Cutting [8]dendralene into fragments: lower bounds in the Hubbard model

The molecule is C₁₆H₁₈, with the SMILES C=CC(=C)C(=C)C(=C)C(=C)C(=C)C(=C)C=C. Its 16 carbons, numbered in that order, have one π orbital each, and the 15 bonds are 1–2–3–4, 5–6, 7–8, 9–10, 11–12, 13–14, 15–16, 3–5, 5–7, 7–9, 9–11, 11–13 and 13–15. The Hamiltonian is H = −Σ tᵢⱼhᵢⱼ + U Σ nᵢ↑nᵢ↓, where hᵢⱼ = Σσ (c†ᵢσ cⱼσ + h.c.) hops along a bond. The hopping tᵢⱼ is 0.9 on 2–3, 3–5, 5–7, 7–9, 9–11, 11–13 and 13–15, and 1.1 on the other bonds, with U = 8.

We bound E₀, the lowest energy of this finite lattice model with 16 π electrons, using interacting pieces of at most six atoms.

Bounds are rounded outwards (lower ones down, upper ones up). Gaps and percentages come from the printed numbers.

From above, the best determinant found, which breaks spin symmetry with |n↑ − n↓| up to 0.96, gives −3.769 and a matrix-product state of bond dimension 200 gives E₀ ≤ −5.402, with a hopping energy of −10.2. For a lower bound, put xᵢ = nᵢ − 1 and qᵢ = xᵢ²/2. Since Σxᵢ = 0, the on-site terms equal 8Σqᵢ. If H is cut into pieces, E₀ is at least the sum of their lowest eigenvalues, each taken over all electron numbers N and spins S (Anderson's bound).

Start with the stars (an atom and its neighbours). A piece that lies inside a larger one is dropped. Each term is shared equally among those of the eight pieces that contain it. Like pieces share a row.

piece | how many | N, S | energy ≥
−1.1h₁₂ − 0.45h₂₃ + 8q₁ + 4q₂ + (8/3)q₃ | 2 | 3, 1/2 | −0.78844
−0.45(h₂₃ + h₃₅) − 1.1h₃₄ + 4q₂ + (8/3)(q₃ + q₅) + 8q₄ | 2 | 4, 1 | −0.94295
−0.45(h₃₅ + h₅₇) − 1.1h₅₆ + (8/3)(q₃ + q₅ + q₇) + 8q₆ | 4 | 4, 1 | −0.96105

So E₀ ≥ −2×0.78844 − 2×0.94295 − 4×0.96105 = −7.30698. The pieces' ground states disagree: ⟨q₃⟩ is 0.011 in {1, 2, 3} but 0.075 in {2, 3, 4, 5} (the symmetry-averaged trial state has 0.046). Moving a little of a term to the piece where it contributes the higher energy raises the sum.

The next table tunes the shares, then adds a free-electron piece that spans the whole graph (its minimum is −Σ|one-electron levels|), and then lets overlapping pieces trade terms Sᵢ·Sⱼ, xᵢxⱼ and longer hops that cancel in the sum.

pieces | how many | atoms in each | equal | tuned | free piece | trades | gap/hopping energy | seconds
bonds | 15 | 2 | −12.290 | −12.001 | −11.438 | −11.438 | 59% | 1.5
stars | 8 | 3–4 | −7.307 | −5.595 | −5.595 | −5.591 | 1.9% | 2.1
connected triples | 20 | 3 | −8.432 | −6.720 | −6.720 | −6.690 | 13% | 3.9
connected sets of four | 30 | 4 | −8.196 | −5.595 | −5.595 | −5.560 | 1.5% | 22
bonds with all their neighbours | 7 | 5–6 | −6.721 | −5.458 | −5.458 | −5.445 | 0.42% | 25

For the bonds with all their neighbours, the three steps remove 96%, 0% and 1% of the equal shares' gap.

Here is a whole certificate on the bonds with all their neighbours, with the shares from the column “tuned” rounded. Copies are images under the twofold symmetry of H. A piece's slack is its mean in the symmetry-averaged trial state less its bound.

piece | copies | N, S | energy ≥ | slack
−1.1h₁₂ − 0.77h₂₃ − 0.74h₃₄ − 0.32h₃₅ + 8q₁ + 7.97q₂ + 5.54q₃ + 5.24q₄ − 0.02q₅ | 2 | 5, 1/2 | −1.107 | 0.004
−0.13h₂₃ − 0.36h₃₄ − 0.35h₃₅ − 0.51h₅₆ − 0.21h₅₇ + 0.03q₂ + 2.44q₃ + 2.76q₄ + 3.71q₅ + 3.79q₆ − 0.02q₇ | 2 | 6, 0 | −0.549 | 0.008
−0.23h₃₅ − 0.59h₅₆ − 0.48h₅₇ − 0.56h₇₈ − 0.22h₇₉ + 0.02q₃ + 4.31q₅ + 4.21q₆ + 4.11q₇ + 4.08q₈ − 0.01q₉ | 2 | 6, 0 | −0.730 | 0.012
−0.21(h₅₇ + h₉,₁₁) − 0.54(h₇₈ + h₉,₁₀) − 0.46h₇₉ + 3.92(q₇ + q₈ + q₉ + q₁₀) | 1 | 6, 0 | −0.690 | 0.012

So E₀ ≥ −2×1.107 − 2×0.549 − 2×0.730 − 0.690 = −5.462. The slacks of all copies add up to 0.060, which is this certificate's gap, and 40% of that lies in the piece on {3, 5, 6, 7, 8, 9} and its image. The best entry in the table of all the cuts gives −5.445 ≤ E₀ ≤ −5.402.